An angle-dependent inverse-square term in two dimensions

(a) In polar coordinates in two dimensions, let K = −∇² − 1/r + V(θ)/r² with V = 1 − (1/20) cos θ + (1/20) cos 2θ (ħ²/2m = 1). Decide whether K is bounded below, and if so enclose its lowest energy E₀.
(b) As in (a), with V = 1 − (1/20) cos θ + (1/5) cos 2θ.
(c) As in (a), with V = 1 − (1/20) cos θ + (1/2) cos 2θ.

Bounds are rounded outwards (lower ones down, upper ones up). Gaps and percentages come from the rounded numbers as printed.

(a) Let Λ be the lowest level of the angular operator H = −d²/dθ² + V. The radial problem has Λ/r², so by Hardy's inequality K is bounded below if Λ > 0, and not if Λ < 0. The ground state of H has no node, so work among states even in θ. With c = cos θ ∈ [−1, 1], V = c²/10 − c/20 + 19/20.

For real W(θ), integrating ‖ψ′ + Wψ‖² by parts gives H = A†A + U, with A = d/dθ + W and U = V + W′ − W². As A†A ≥ 0, Λ ≥ inf U, and a number lies under U if the difference can be written with no negative term. With W = (bc + a) sin θ, U = b²c⁴ + 2abc³ + (a² − b² + 2b + 1/10)c² + (−2ab + a − 1/20)c − a² − b + 19/20, and inf U is largest near a = 0.0478 and b = −0.0505. For W = (7/150 − c/20) sin θ,
  W′ = −c²/10 + 7c/150 + 1/20 and W² = −c⁴/400 + 7c³/1500 + 29c²/90000 − 7c/1500 + 49/22500
  U = c⁴/400 − 7c³/1500 − 29c²/90000 + c/750 + 22451/22500
  U − 299/300 = (1 − c)[(c + 2/5)²(1/240 − c/400) + (11/22500 − c/2250)] ≥ 0
so Λ ≥ 299/300 > 0.996666.

Take ψ = 1 + c/24 − c²/48, so that ψ′ = (c/24 − 1/24) sin θ. Averaging over the normalized measure, ⟨cⁿ⁺²⟩/⟨cⁿ⟩ = (n + 1)/(n + 2) and odd moments vanish, so ⟨c²⟩ = 1/2, ⟨c⁴⟩ = 3/8 and ⟨c⁶⟩ = 5/16. Then
  norm = ⟨c⁴/2304 − c³/576 − 23c²/576 + c/12 + 1⟩ = 1/6144 − 23/1152 + 1 = 18067/18432
  kinetic = ⟨−c⁴/576 + c³/288 − c/288 + 1/576⟩ = −1/1536 + 1/576 = 5/4608
  potential = ⟨c⁶/23040 − c⁵/5120 − 161c⁴/46080 + 5c³/576 + 667c²/11520 + 7c/240 + 19/20⟩ = 1/73728 − 161/122880 + 667/23040 + 19/20 = 60067/61440
and Λ ≤ (5/4608 + 60067/61440)/(18067/18432) < 0.998512.

So K is bounded below. Its Friedrichs extension has E₀ = −1/(1 + 2√Λ)², which increases with Λ: E₀ ≥ −1/(1 + 2√(299/300))² > −0.111359 and E₀ ≤ −1/(1 + 2√(180401/180670))² < −0.111221.

So −0.111359 ≤ E₀ ≤ −0.111221, a gap of 0.12% of the binding energy. Numerically (uncertified) E₀ ≈ −0.1112235. On the same scale the lower bound misses it by 0.12%, and the upper by 0.0022%.

(b) With c = cos θ ∈ [−1, 1], V = 2c²/5 − c/20 + 4/5.

With W = (bc + a) sin θ, U = b²c⁴ + 2abc³ + (a² − b² + 2b + 2/5)c² + (−2ab + a − 1/20)c − a² − b + 4/5, and inf U is largest near a = 0.0409 and b = −0.198. For W = (21/500 − c/5) sin θ,
  W′ = −2c²/5 + 21c/500 + 1/5 and W² = −c⁴/25 + 21c³/1250 + 9559c²/250000 − 21c/1250 + 441/250000
  U = c⁴/25 − 21c³/1250 − 9559c²/250000 + 11c/1250 + 249559/250000
  U − 79/80 = (1/25)(c² − 21c/100 − 1/2)² + (c/2500 + 23/31250) ≥ 0
so Λ ≥ 79/80 = 0.9875.

Take ψ = 1 + c/24 − c²/12, so that ψ′ = (c/6 − 1/24) sin θ. Averaging over the normalized measure, ⟨cⁿ⁺²⟩/⟨cⁿ⟩ = (n + 1)/(n + 2) and odd moments vanish, so ⟨c²⟩ = 1/2, ⟨c⁴⟩ = 3/8 and ⟨c⁶⟩ = 5/16. Then
  norm = ⟨c⁴/144 − c³/144 − 95c²/576 + c/12 + 1⟩ = 1/384 − 95/1152 + 1 = 265/288
  kinetic = ⟨−c⁴/36 + c³/72 + 5c²/192 − c/72 + 1/576⟩ = −1/96 + 5/384 + 1/576 = 5/1152
  potential = ⟨c⁶/360 − c⁵/320 − 173c⁴/2880 + 83c³/2304 + 19c²/72 + c/60 + 4/5⟩ = 1/1152 − 173/7680 + 19/144 + 4/5 = 6991/7680
and Λ ≤ (5/1152 + 6991/7680)/(265/288) = 21073/21200 < 0.994010.

So K is bounded below. Its Friedrichs extension has E₀ = −1/(1 + 2√Λ)², which increases with Λ: E₀ ≥ −1/(1 + 2√(79/80))² > −0.112046 and E₀ ≤ −1/(1 + 2√(21073/21200))² < −0.111556.

So −0.112046 ≤ E₀ ≤ −0.111556, a gap of 0.44% of the binding energy. Numerically (uncertified) E₀ ≈ −0.1115628. On the same scale the lower bound misses it by 0.43%, and the upper by 0.0061%.

(c) With c = cos θ ∈ [−1, 1], V = c² − c/20 + 1/2.

With W = (bc + a) sin θ, U = b²c⁴ + 2abc³ + (a² − b² + 2b + 1)c² + (−2ab + a − 1/20)c − a² − b + 1/2, and inf U is largest near a = 0.0316 and b = −0.474. For W = (1/30 − c/2) sin θ,
  W′ = −c² + c/30 + 1/2 and W² = −c⁴/4 + c³/30 + 56c²/225 − c/30 + 1/900
  U = c⁴/4 − c³/30 − 56c²/225 + c/60 + 899/900
  U − 14/15 = c⁴/4 − c³/30 − 56c²/225 + c/60 + 59/900 = (1/4)(c² − c/15 − 1/2)² + 11/3600 ≥ 0
so Λ ≥ 14/15 > 0.93333.

Take ψ = 1 + c/20 − c²/4, so that ψ′ = (c/2 − 1/20) sin θ. Averaging over the normalized measure, ⟨cⁿ⁺²⟩/⟨cⁿ⟩ = (n + 1)/(n + 2) and odd moments vanish, so ⟨c²⟩ = 1/2, ⟨c⁴⟩ = 3/8 and ⟨c⁶⟩ = 5/16. Then
  norm = ⟨c⁴/16 − c³/40 − 199c²/400 + c/10 + 1⟩ = 3/128 − 199/800 + 1 = 2479/3200
  kinetic = ⟨−c⁴/4 + c³/20 + 99c²/400 − c/20 + 1/400⟩ = −3/32 + 99/800 + 1/400 = 13/400
  potential = ⟨c⁶/16 − 9c⁵/320 − 93c⁴/200 + 899c³/8000 + 597c²/800 + 1/2⟩ = 5/256 − 279/1600 + 597/1600 + 1/2 = 4597/6400
and Λ ≤ (13/400 + 4597/6400)/(2479/3200) = 4805/4958 < 0.96915.

So K is bounded below. Its Friedrichs extension has E₀ = −1/(1 + 2√Λ)², which increases with Λ: E₀ ≥ −1/(1 + 2√(14/15))² > −0.11632 and E₀ ≤ −1/(1 + 2√(4805/4958))² < −0.11345.

So −0.11632 ≤ E₀ ≤ −0.11345, a gap of 2.5% of the binding energy. Numerically (uncertified) E₀ ≈ −0.113532. On the same scale the lower bound misses it by 2.5%, and the upper by 0.072%.